Sturmian bounds for Li₂H₅¹⁰⁺ as a piece of the simple cubic lattice

Nuclei 1–7, of charges 1, 3, 1, 1, 1, 3, 1, are fixed at (0,0,0), (0,0,1), (0,1,1), (1,1,1), (2,0,0), (2,0,1) and (2,1,1), in units of 0.8. An electron in ℝ³, at distances r₁, …, r₇ from them, has H = −½Δ − 1/r₁ − 3/r₂ − 1/r₃ − 1/r₄ − 1/r₅ − 3/r₆ − 1/r₇ in atomic units. We enclose its ground energy E.

Bounds are rounded outwards (lower ones down, upper ones up), and the ratios Mv/v up for E's lower bound and down for its upper one. Gaps and percentages of −E come from the printed bounds.

The point group Cs makes the sites within {1,5}, {2,6} and {3,7} equivalent. The table gives the distances Rᵢⱼ, the potential of the other charges Zⱼ, and ⟨H⟩ (rounded up) in each nucleus's own 1s orbital. Distances, overlaps and matrices are shown rounded, but used unrounded.
site | to 1 | to 2 | to 3 | to 4 | to 5 | to 6 | to 7 | Σ Zⱼ/Rᵢⱼ | 1s energy
1 | 0 | 0.8 | 1.13 | 1.39 | 1.6 | 1.79 | 1.96 | 8.17 | −6.77
2 | 0.8 | 0 | 0.8 | 1.13 | 1.79 | 1.6 | 1.79 | 6.38 | −10.8
3 | 1.13 | 0.8 | 0 | 0.8 | 1.96 | 1.79 | 1.6 | 8.70 | −6.95
4 | 1.39 | 1.13 | 0.8 | 0 | 1.39 | 1.13 | 0.8 | 9.25 | −7.44
Site 2 gives E ≤ −10.8, and merging all 11 units of charge gives E ≥ −60.5.

In the inner product of −½Δ + k²/2, k/rᵢ = Σₙ Pᵢₙ/n, where Pᵢₙ projects on the n² Sturmians of shell n about site i (hydrogen orbitals, all with exponent k). So H ≥ −k²/2 exactly when K = Σ ZᵢPᵢₙ/n is at most k (Birman–Schwinger). Past shell N, replacing 1/n by 1/(N+1) raises K and gives a lower bound on E, while replacing it by 0 gives an upper bound. As Σₙ Pᵢₙ = 1, either leaves a finite matrix.

For N = 1, K ≤ 5.5 + ½Σ ZᵢPᵢ₁, and that sum's nonzero eigenvalues are those of Mᵢⱼ = S(Rᵢⱼ)Zⱼ, with the overlap S(R) = (1+kR)e^(−kR). For a positive v, the top one lies between the least and greatest (Mv)ᵢ/vᵢ (Collatz–Wielandt). At k = 7.1, S(0.8) = 0.023, S(1.13) = 0.0029, S(1.39) = 0.00058 and the rest are under 0.0005. Here are M, with its columns summed over equivalent sites, and a v:
M | 1,5 | 2,6 | 3,7 | 4 | v | Mv/v
1 | 1.000 | 0.069 | 0.003 | 0.001 | 1 | 1.073
2 | 0.023 | 3.000 | 0.023 | 0.003 | 1 | 3.050
3 | 0.003 | 0.069 | 1.000 | 0.023 | 1 | 1.095
4 | 0.001 | 0.018 | 0.046 | 1 | 1 | 1.065
So K ≤ 5.5 + 3.050/2 ≤ 7.1, and E ≥ −25.205.
For the upper bound, K ≥ Σ ZᵢPᵢ₁. At k = 3.3, S(0.8) = 0.260, S(1.13) = 0.113, S(1.39) = 0.058, S(1.6) = 0.032, S(1.79) = 0.019 and S(1.96) = 0.012. Here are M, with its columns summed over equivalent sites, and a v:
M | 1,5 | 2,6 | 3,7 | 4 | v | Mv/v
1 | 1.032 | 0.836 | 0.125 | 0.058 | 1 | 3.721
2 | 0.279 | 3.096 | 0.279 | 0.113 | 3 | 3.319
3 | 0.125 | 0.836 | 1.032 | 0.260 | 1 | 3.923
4 | 0.115 | 0.679 | 0.520 | 1 | 1 | 3.671
So K reaches 3.319 ≥ 3.3, and E ≤ −5.445.

More shells, with k tuned, give these bounds in interval arithmetic. Only functions invariant under Cs are needed, as the ground state is positive.
N | functions | tail 11/(N+1) | lower | upper | gap/(−E) | time
1 | 4 | 11/2 | −24.6 | −5.5 | 169% | 30 ms
2 | 19 | 11/3 | −16.3 | −7.4 | 79% | 20 ms
3 | 52 | 11/4 | −13.3 | −9.1 | 37% | 30 ms
4 | 110 | 11/5 | −12.2 | −10.2 | 18% | 40 ms
6 | 329 | 11/7 | −11.56 | −11.02 | 4.8% | 0.1 s
8 | 732 | 11/9 | −11.44 | −11.20 | 2.1% | 0.6 s
11 | 1804 | 11/12 | −11.380 | −11.282 | 0.87% | 5.2 s
From N = 6 to 11 the gap falls like N^−2.8. The upper bound passes site 2's −10.8 by N = 6. An uncertified Ritz calculation in 355 Gaussians gives −11.342.

A cut only misprices the weight beyond it. Here, uncertified, are the N = 11 trial state's weights ⟨Pᵢₙ⟩ in percent, the Gaussians' ⟨1/rᵢ⟩ = −∂E/∂Zᵢ, and the same derivative of the N = 2 lower bound.
site | n=1 | 2 | 3 | 4 | 5 | n>5 | ⟨1/rᵢ⟩ | at N=2
1 | 3.4 | 15.2 | 26.3 | 17.4 | 12.5 | 25.2 | 0.936 | 1.88
2 | 34.6 | 15.0 | 9.8 | 11.9 | 13.0 | 15.7 | 1.70 | 3.66
3 | 4.7 | 17.8 | 25.9 | 15.2 | 11.8 | 24.6 | 0.986 | 1.88
4 | 6.1 | 19.6 | 30.9 | 22.9 | 9.5 | 11.0 | 1.09 | 1.85
So ⟨−½Δ⟩ ≈ −11.34 + 2×0.936 + 6×1.70 + 2×0.986 + 1.09 ≈ 3.8. Cutting only some sites from 8 shells to 2 drops the lower bound from −11.44 to −13.00 for {2,6} (14% of −E), −12.09 for {1,5} (5.8%), −12.07 for {3,7} (5.6%) and −11.67 for {4} (2.0%).

Taking one nucleus away, with the others fixed, releases its repulsion less the rise in E:
removed | N | new E | repulsion lost | net energy released
1 | 7 | [−10.69, −10.37] | [8.167, 8.168] | [7.15, 7.58]
2 | 7 | [−9.21, −8.95] | [19.130, 19.131] | [16.70, 17.06]
3 | 7 | [−10.67, −10.35] | [8.696, 8.697] | [7.66, 8.09]
4 | 12 | [−10.340, −10.256] | [9.246, 9.247] | [8.12, 8.31]
Losing nucleus 2 provably releases most among these.